Sturmian bounds for H₆⁵⁺ as a piece of the triangular lattice

Nuclei 1–6, each of charge 1, are fixed in the xy plane at (0,0), (2,0), (3,1), (4,2), (5,1) and (7,1), with x in units of 0.75 and y in units of 0.75√3. An electron in ℝ³, at distances r₁, …, r₆ from them, has H = −½Δ − 1/r₁ − … − 1/r₆ in atomic units. We enclose its ground energy E.

Bounds are rounded outwards (lower ones down, upper ones up), and the ratios Mv/v up for E's lower bound and down for its upper one. Gaps and percentages of −E come from the printed bounds.

The point group is Cs, and no two sites are equivalent. The table gives the distances Rᵢⱼ, the potential of the other charges Zⱼ, and ⟨H⟩ (rounded up) in each nucleus's own 1s orbital. Distances, overlaps and matrices are shown rounded, but used unrounded.
site | to 1 | to 2 | to 3 | to 4 | to 5 | to 6 | Σ Zⱼ/Rᵢⱼ | 1s energy
1 | 0 | 1.5 | 2.60 | 3.97 | 3.97 | 5.41 | 1.74 | −2.14
2 | 1.5 | 0 | 1.5 | 3 | 2.60 | 3.97 | 2.30 | −2.62
3 | 2.60 | 1.5 | 0 | 1.5 | 1.5 | 3 | 2.72 | −2.95
4 | 3.97 | 3 | 1.5 | 0 | 1.5 | 2.60 | 2.30 | −2.62
5 | 3.97 | 2.60 | 1.5 | 1.5 | 0 | 1.5 | 2.64 | −2.87
6 | 5.41 | 3.97 | 3 | 2.60 | 1.5 | 0 | 1.82 | −2.22
Site 3 gives E ≤ −2.95, and merging all 6 units of charge gives E ≥ −18.

In the inner product of −½Δ + k²/2, k/rᵢ = Σₙ Pᵢₙ/n, where Pᵢₙ projects on the n² Sturmians of shell n about site i (hydrogen orbitals, all with exponent k). So H ≥ −k²/2 exactly when K = Σ ZᵢPᵢₙ/n is at most k (Birman–Schwinger). Past shell N, replacing 1/n by 1/(N+1) raises K and gives a lower bound on E, while replacing it by 0 gives an upper bound. As Σₙ Pᵢₙ = 1, either leaves a finite matrix.

For N = 1, K ≤ 3 + ½Σ ZᵢPᵢ₁, and that sum's nonzero eigenvalues are those of Mᵢⱼ = S(Rᵢⱼ)Zⱼ, with the overlap S(R) = (1+kR)e^(−kR). For a positive v, the top one lies between the least and greatest (Mv)ᵢ/vᵢ (Collatz–Wielandt). At k = 3.6, S(1.5) = 0.029, S(2.60) = 0.00090 and the rest are under 0.0005. Here are M and a v:
M | 1 | 2 | 3 | 4 | 5 | 6 | v | Mv/v
1 | 1 | 0.029 | 0.001 | <0.001 | <0.001 | <0.001 | 1 | 1.030
2 | 0.029 | 1 | 0.029 | <0.001 | 0.001 | <0.001 | 1 | 1.059
3 | 0.001 | 0.029 | 1 | 0.029 | 0.029 | <0.001 | 1 | 1.088
4 | <0.001 | <0.001 | 0.029 | 1 | 0.029 | 0.001 | 1 | 1.059
5 | <0.001 | 0.001 | 0.029 | 0.029 | 1 | 0.029 | 1 | 1.088
6 | <0.001 | <0.001 | <0.001 | 0.001 | 0.029 | 1 | 1 | 1.031
So K ≤ 3 + 1.088/2 ≤ 3.6, and E ≥ −6.48.
For the upper bound, K ≥ Σ ZᵢPᵢ₁. At k = 1.7, S(1.5) = 0.277, S(2.60) = 0.065, S(3) = 0.037, S(3.97) = 0.0091 and S(5.41) = 0.0010. Here are M and a v:
M | 1 | 2 | 3 | 4 | 5 | 6 | v | Mv/v
1 | 1 | 0.277 | 0.065 | 0.009 | 0.009 | 0.001 | 6 | 1.740
2 | 0.277 | 1 | 0.277 | 0.037 | 0.065 | 0.009 | 11 | 1.728
3 | 0.065 | 0.277 | 1 | 0.277 | 0.277 | 0.037 | 17 | 1.709
4 | 0.009 | 0.037 | 0.277 | 1 | 0.277 | 0.065 | 14 | 1.723
5 | 0.009 | 0.065 | 0.277 | 0.277 | 1 | 0.277 | 16 | 1.724
6 | 0.001 | 0.009 | 0.037 | 0.065 | 0.277 | 1 | 8 | 1.761
So K reaches 1.709 ≥ 1.7, and E ≤ −1.445.

More shells, with k tuned, give these bounds in interval arithmetic. Only functions invariant under Cs are needed, as the ground state is positive.
N | functions | tail 6/(N+1) | lower | upper | gap/(−E) | time
1 | 6 | 3 | −6.26 | −1.46 | 147% | 60 ms
2 | 24 | 2 | −4.06 | −2.14 | 59% | 50 ms
3 | 60 | 3/2 | −3.53 | −2.65 | 27% | 60 ms
4 | 120 | 6/5 | −3.38 | −2.95 | 13% | 90 ms
6 | 336 | 6/7 | −3.298 | −3.214 | 2.6% | 0.3 s
8 | 720 | 2/3 | −3.286 | −3.261 | 0.76% | 1.0 s
11 | 1716 | 1/2 | −3.2813 | −3.2724 | 0.27% | 5.8 s
From N = 6 to 11 the gap falls like N^−3.7. The upper bound passes site 3's −2.95 by N = 6. An uncertified Ritz calculation in 294 Gaussians gives −3.2780.

A cut only misprices the weight beyond it. Here, uncertified, are the N = 11 trial state's weights ⟨Pᵢₙ⟩ in percent, the Gaussians' ⟨1/rᵢ⟩ = −∂E/∂Zᵢ, and the same derivative of the N = 2 lower bound.
site | n=1 | 2 | 3 | 4 | 5 | 6 | 7 | n>7 | ⟨1/rᵢ⟩ | at N=2
1 | 0.5 | 2.4 | 8.6 | 18.4 | 25.2 | 22.1 | 11.9 | 10.9 | 0.334 | 0.786
2 | 7.1 | 15.8 | 27.5 | 27.7 | 14.0 | 4.2 | 1.3 | 2.4 | 0.565 | 0.899
3 | 40.5 | 35.6 | 17.9 | 3.9 | 0.9 | 0.4 | 0.2 | 0.6 | 1.06 | 1.40
4 | 17.5 | 33.4 | 32.6 | 11.2 | 2.5 | 1.2 | 0.5 | 1.1 | 0.789 | 1.22
5 | 31.1 | 34.7 | 23.7 | 6.8 | 2.0 | 0.6 | 0.3 | 0.8 | 0.951 | 1.38
6 | 1.9 | 8.1 | 21.8 | 30.1 | 21.5 | 8.9 | 3.2 | 4.5 | 0.443 | 0.848
So ⟨−½Δ⟩ ≈ −3.278 + 0.334 + 0.565 + 1.06 + 0.789 + 0.951 + 0.443 ≈ 0.86. Cutting only some sites from 8 shells to 2 drops the lower bound from −3.286 to −3.534 for {1} (7.6% of −E), −3.452 for {6} (5.1%), −3.402 for {2} (3.5%), −3.326 for {4} (1.2%), −3.313 for {5} (0.83%) and −3.302 for {3} (0.49%).

Taking one nucleus away, with the others fixed, releases its repulsion less the rise in E:
removed | N | new E | repulsion lost | net energy released
1 | 10 | [−2.9668, −2.9596] | [1.7404, 1.7405] | [1.418, 1.435]
2 | 10 | [−2.805, −2.793] | [2.3035, 2.3036] | [1.815, 1.837]
3 | 10 | [−2.456, −2.441] | [2.7182, 2.7183] | [1.877, 1.902]
4 | 10 | [−2.641, −2.629] | [2.3035, 2.3036] | [1.651, 1.673]
5 | 10 | [−2.567, −2.555] | [2.6368, 2.6369] | [1.910, 1.932]
6 | 10 | [−2.8800, −2.8719] | [1.8217, 1.8218] | [1.412, 1.430]
Losing nucleus 5 provably releases most among these.